Boundary terms in a cluster bound for the spinless t–V model on a two-dimensional net with triangles, four-rings, hexagons and three sites per cell at n = 1/2

Spinless fermions move on an infinite two-dimensional lattice with sites A, B and C in each cell. Each cell's bonds, with the far end's cell offset in brackets, are of four types:
  α: A–B, A–B(1,1)
  β: A–C, C–A(1,1)
  γ: A–C(1,0)
  δ: B–B(1,1)
Coordination numbers are 5 for A, 4 for B, and 3 for C.

  H = Σ_bonds [−t T_ij + V q_i q_j],

with T_ij = c†_i c_j + h.c. and q_i = n_i − ½. Here t = 1 and V = 2. There are n = 1/2 fermions per site, or 3/2 per cell, and e is the ground-state energy per site.

Take the cluster A00 B00 C00 A11 B11 C11 C21 B22, with sites numbered 1 to 8 in that order. Sites are named by position, so B10 is site B of cell (1,0). Which equalities between the means of equivalent operators raise its lower bound on e most, starting from equal weights?

Bounds are rounded outwards (lower ones down, upper ones up). Gaps and percentages come from the printed numbers.

Averaging a ground state over the lattice's symmetries keeps its energy and gives equivalent terms equal means. So if a cluster operator h has the same total coefficient, for each type of term, as one cell of H − μ Σ q_i, then 3e = ⟨h⟩, which is at least the lowest level λ of h over all sectors of particle number. Each bound has its own best μ, and a cluster's means refer to a mixture of the lowest states of h with the right density. The cluster has the bonds α 12 15 45 48, β 13 34 46, γ 47, δ 25 58. Equal weights give
  h = −0.5(T_12 + T_15 + T_25 + T_45 + T_48 + T_58) − (2/3)(T_13 + T_34 + T_46) − T_47 + (q_1 q_2 + q_1 q_5 + q_2 q_5 + q_4 q_5 + q_4 q_8 + q_5 q_8) + (4/3)(q_1 q_3 + q_3 q_4 + q_4 q_6) + 2 q_4 q_7 − μ[0.5(q_1 + q_4) + (1/3)(q_2 + q_3 + q_5 + q_6 + q_7 + q_8)],
and e ≥ −1.3905 at μ ≈ −0.12. The largest sector has 70 states. Some of the means that should agree are (uncertified)
  T_12 0.455, T_15 0.218, T_45 0.133, T_48 0.237;
  q_1 q_2 −0.087, q_1 q_5 −0.016, q_4 q_5 −0.001, q_4 q_8 −0.060;
  T_13 0.763, T_34 0.267, T_46 0.403;
  q_1 q_3 −0.186, q_3 q_4 −0.082, q_4 q_6 −0.128;
  T_25 0.607, T_58 0.702;
  q_2 q_5 −0.112, q_5 q_8 −0.146;
  q_2 −0.041, q_5 −0.020, q_8 0.029;
  q_3 0.076, q_6 0.019, q_7 0.028.

Upper bounds come from trial states. Uncorrelated sites, filled at random, have energy 0. A Hartree–Fock state in a doubled cell (densities that differ by up to 0.37 on equivalent sites) gives e ≤ −1.0851. Separate strips holding 11/12 of the bonds, in matrix-product states of bond dimension 50, give e ≤ −1.0469. A gap is the distance from a lower bound to −1.0851, relative to the energy 1.0851 gained over the uncorrelated sites.

If operators F and G are equivalent in the lattice, a multiple of F − G may be added to h, and the best one forces ⟨F⟩ = ⟨G⟩. For the five types of operator whose means disagree most, among simple ones on up to three orbitals, imposing just the most violated relation gives
  T_13 − T_34, with mean 0.496: e ≥ −1.3592;
  T_12 − T_45, with mean 0.322: e ≥ −1.3739;
  T_56 − T_38, with mean 0.138: e ≥ −1.3879;
  T_68 − T_35, with mean 0.124: e ≥ −1.3881;
  q_3 q_4 − q_1 q_3, with mean 0.104: e ≥ −1.3715.
Each step below makes such trials and keeps the best, reoptimizing all coefficients. An arrow is a translation, and ~ another symmetry.
step | F | G | their sites | ⟨F⟩, ⟨G⟩ before | both after | lower bound | its rise as a share of the starting gap
1 | T_13 | T_34 | A00 C00 ~ C00 A11 | 0.763, 0.267 | 0.460 | −1.3592 | 10%
2 | T_12 | T_45 | A00 B00 → A11 B11 | 0.666, 0.129 | 0.233 | −1.3126 | 15%
3 | q_4 q_5 | q_1 q_2 | A11 B11 → A00 B00 | −0.021, −0.119 | −0.048 | −1.3030 | 3.1%
4 | T_56 | T_23 | B11 C11 → B00 C00 | −0.026, −0.207 | −0.115 | −1.2986 | 1.4%
5 | q_1 T_28 | q_4 T_28 | A00 B00 B22 ~ A11 B00 B22 | 0.210, 0.136 | 0.117 | −1.2913 | 2.4%
6 | T_34 | T_46 | C00 A11 ~ A11 C11 | 0.457, 0.346 | 0.415 | −1.2886 | 0.9%
7 | T_15 | T_48 | A00 B11 → A11 B22 | 0.338, 0.205 | 0.252 | −1.2854 | 1.0%
8 | q_4 T_13 | q_1 T_34 | A11 A00 C00 ~ A00 C00 A11 | 0.009, −0.095 | −0.021 | −1.2823 | 1.0%
9 | q_3 q_4 | q_1 q_3 | C00 A11 ~ A00 C00 | −0.133, −0.193 | −0.152 | −1.2670 | 5.0%

At step 9 the largest mismatch, 0.072 between q_5 and q_2, would have gained 0.0002, against 0.0153 for the one kept. Steps 4, 5 and 8 bring in operators that h did not contain. Rounded to three decimals, the final certificate, at μ = −0.084, adds to h
  0.513(T_13 − T_34) + 0.46(T_12 − T_45) + 0.518(q_4 q_5 − q_1 q_2) + 0.143(T_56 − T_23) + 0.441(q_1 T_28 − q_4 T_28) + 0.275(T_34 − T_46) + 0.226(T_15 − T_48) + 0.123(q_4 T_13 − q_1 T_34) + 1.151(q_3 q_4 − q_1 q_3).
With 0, 1, 2, … fermions the lowest levels are about 2.87, −2.35, −3.801, −3.801, −3.801, −3.801, −3.787, −2.16, 3.13. The proved minimum gives e ≥ −3.8012/3 ≥ −1.2671. A separate certificate, not shown, has less rounded coefficients, and its own minimum over all particle numbers gives −1.2670.

Optimizing the weights of H's terms imposes 17 relations and gives −1.2707. Whole families add to that:
family | more relations | lower bound | share of that gap closed
+ q_k T_ij | 56 | −1.2560 | 7.9%
+ T_ij | 6 | −1.2621 | 4.6%
+ q_i q_j | 6 | −1.2641 | 3.6%
+ q_k q_i q_j | 16 | −1.2679 | 1.5%
+ the families on up to two orbitals together | 12 | −1.2577 | 7.0%
+ the families on up to three orbitals together | 84 | −1.2520 | 10%
The single families' largest mismatches at the optimized weights are q_3 T_12 0.152 against q_6 T_45 0.040; T_56 −0.064 against T_23 −0.235; q_3 q_8 0.056 against q_2 q_3 0.013; q_4 q_5 q_6 −0.002 against q_1 q_2 q_3 −0.019.
The last row took 1 s from a warm start, and the nine chosen relations reach 89% of its gain over their starting point.

The gap 0.1669 of the best bound splits among the terms of H by the difference of their uncertified means:
term | coefficient per site | mean in the bound | in the best trial state | part of the gap
T_ij on α bonds | −2/3 | 0.2303 | 0.2339 | −0.0024
q_i q_j on α bonds | 4/3 | −0.0453 | −0.0060 | 0.0524
T_ij on β bonds | −2/3 | 0.4195 | 0.3604 | 0.0394
q_i q_j on β bonds | 4/3 | −0.1466 | −0.1427 | 0.0052
T_ij on γ bonds | −1/3 | 0.5131 | 0.4013 | 0.0373
q_i q_j on γ bonds | 2/3 | −0.1650 | −0.1504 | 0.0097
T_ij on δ bonds | −1/3 | 0.6238 | 0.5521 | 0.0239
q_i q_j on δ bonds | 2/3 | −0.1110 | −0.1091 | 0.0013
These approximate parts add up to 0.1668.

Result: −1.2520 ≤ e ≤ −1.0851, a gap of 15%. The lower bound comes from adding the families on up to three orbitals together, by a separate certificate that is not shown.